Three strictly correlated electrons in a Gaussian dot with a Gaussian core

In the continuous plane, three electrons have a density ρ that is the sum of a part ∝ exp(−r²), holding 1, and a part ∝ exp(−r²/25), holding 2. Pairs at distance d repel with w = 1/d − 1/√(d² + 4). V is the least mean repulsion of any plan, a joint distribution of the 3 positions with density ρ.

Bounds on V are rounded outwards (lower ones down, upper ones up), and percentages come from the printed numbers unless stated otherwise.

A first bound uses only ∫r²ρ = 1·1 + 2·25 = 51. As Σ_{i<j} d² = 3Σ|r_i|² − |Σr_i|², the mean d² of the 3 pairs is at most 1·51 = 51, and since w is falling and convex in d², V is at least 3 times w at that d²: V ≥ 0.0155.

Upper bounds. The mean number N(r) within r is 1, 2 at r = 1.38, 4.16. Cut ρ into 1200 thin annuli of equal weight, deal them into 400 equally likely configurations, optimize each one's angles and rotate it at random. Placing electrons at N(r) = t, 1 + t, 2 + t for 0 < t < 1 gives V ≤ 0.083132, the zigzag t, 2 − t, 2 + t gives 0.057245, and annealing the deal gives 0.057237 (2 s).

Lower bounds. Suppose w ≥ g = u(r) + u(r′) + Σ_{l≤L} K_l(r, r′) cos lθ at all radii and mutual angles θ, where each kernel K_l is positive semidefinite. Summed over all pairs and self-pairs, its term is a sum of squared multipole moments, which average at least those of ρ (zero for l > 0). So V ≥ 2∫ρu + ½∬ρρK₀ − ½Σ∫ρK_l(r, r). A semidefinite program finds g in 18 radial splines, and interval arithmetic checks it everywhere, lowering it slightly where needed. Gaps to the best plan are relative to its repulsion:
L | unknowns | V ≥ | gap | time | g at r = r′ = 2.7
0 | 171 | 0.051766 | 9.6% | 5 s | 0.0115
1 | 342 | 0.057188 | 0.086% | 7 s | 0.0248 + 0.0186 cos θ
2 | 513 | 0.057190 | 0.082% | 9 s | 0.0250 + 0.0178 cos θ + 0.0001 cos 2θ
3 | 684 | 0.057197 | 0.070% | 8 s | 0.0250 + 0.0172 cos θ + 0.0001 cos 2θ + 0.0003 cos 3θ

So 0.057197 ≤ V ≤ 0.057237. What follows is uncertified. In the best plan, multipole fluctuations account for 10% of the unrounded gap (l = 0), 22% (l = 1), 2% (l = 2) and 6% (l = 3). The rest is any other l, w − g on the plan's pairs, and discretization.

The bound's derivative approximates the Kantorovich potential v = δV/δρ; a trap −v would balance the repulsion. The last three columns are averages over the best plan, for an electron at r and for the count within r:
r | N(r) | ρ | v − v(7.6) | outward force | distance to nearest neighbour | count's variance
0.45 | 0.20 | 0.29 | 0.155 | 0.018 | 3.9 | 0.16
0.88 | 0.60 | 0.17 | 0.144 | 0.036 | 3.2 | 0.24
1.2 | 0.88 | 0.099 | 0.129 | 0.058 | 2.8 | 0.11
1.8 | 1.20 | 0.035 | 0.0940 | 0.053 | 2.9 | 0.16
2.7 | 1.51 | 0.019 | 0.0572 | 0.031 | 3.5 | 0.25
3.6 | 1.81 | 0.015 | 0.0348 | 0.020 | 4.0 | 0.15
4.5 | 2.11 | 0.011 | 0.0202 | 0.013 | 4.5 | 0.10
5.5 | 2.40 | 0.0076 | 0.0103 | 0.0076 | 5.4 | 0.24
7.6 | 2.80 | 0.0025 | 0 | 0.0029 | 7.5 | 0.16

How closely the rounded series for g follow w at r = r′ = 2.7:
θ | w | L = 1 | L = 2 | L = 3
15° | 0.9472 | 0.0428 | 0.0423 | 0.0419
30° | 0.3057 | 0.0409 | 0.0405 | 0.0399
45° | 0.1362 | 0.0380 | 0.0376 | 0.0370
60° | 0.0728 | 0.0341 | 0.0339 | 0.0333
75° | 0.0443 | 0.0296 | 0.0295 | 0.0292
90° | 0.0299 | 0.0248 | 0.0249 | 0.0249
105° | 0.0219 | 0.0200 | 0.0203 | 0.0207
120° | 0.0172 | 0.0155 | 0.0161 | 0.0167
150° | 0.0127 | 0.0087 | 0.0096 | 0.0102
180° | 0.0115 | 0.0062 | 0.0073 | 0.0076

Each program's dual is a relaxed pair distribution. In any plan 3 + 2⟨Σ_{i<j} cos lθ⟩ is a mean square, but these distributions need to keep it nonnegative only for l ≤ L:
l | L = 1 | L = 2 | L = 3 | plan
1 | 0.6 | 0.6 | 0.6 | 0.6
2 | 1.2 | 1.3 | 1.3 | 1.2
3 | 3 | 3 | 3 | 3
4 | 5 | 5 | 5 | 5
5 | 1.8 | 1.9 | 2.0 | 1.9
6 | 4 | 4 | 4 | 3

Some of the plan's configurations, as radii and angles from the outermost, with their repulsion before rounding:
4.2 at 0°, 4.1 at 124°, 0.31 at 245°: repulsion 0.0493
5.1 at 0°, 3.3 at 117°, 0.57 at 274°: repulsion 0.0487
5.9 at 0°, 2.7 at 114°, 0.78 at 282°: repulsion 0.0534
6.9 at 0°, 2.1 at 108°, 0.99 at 284°: repulsion 0.0639
8.7 at 0°, 1.6 at 98°, 1.2 at 277°: repulsion 0.0723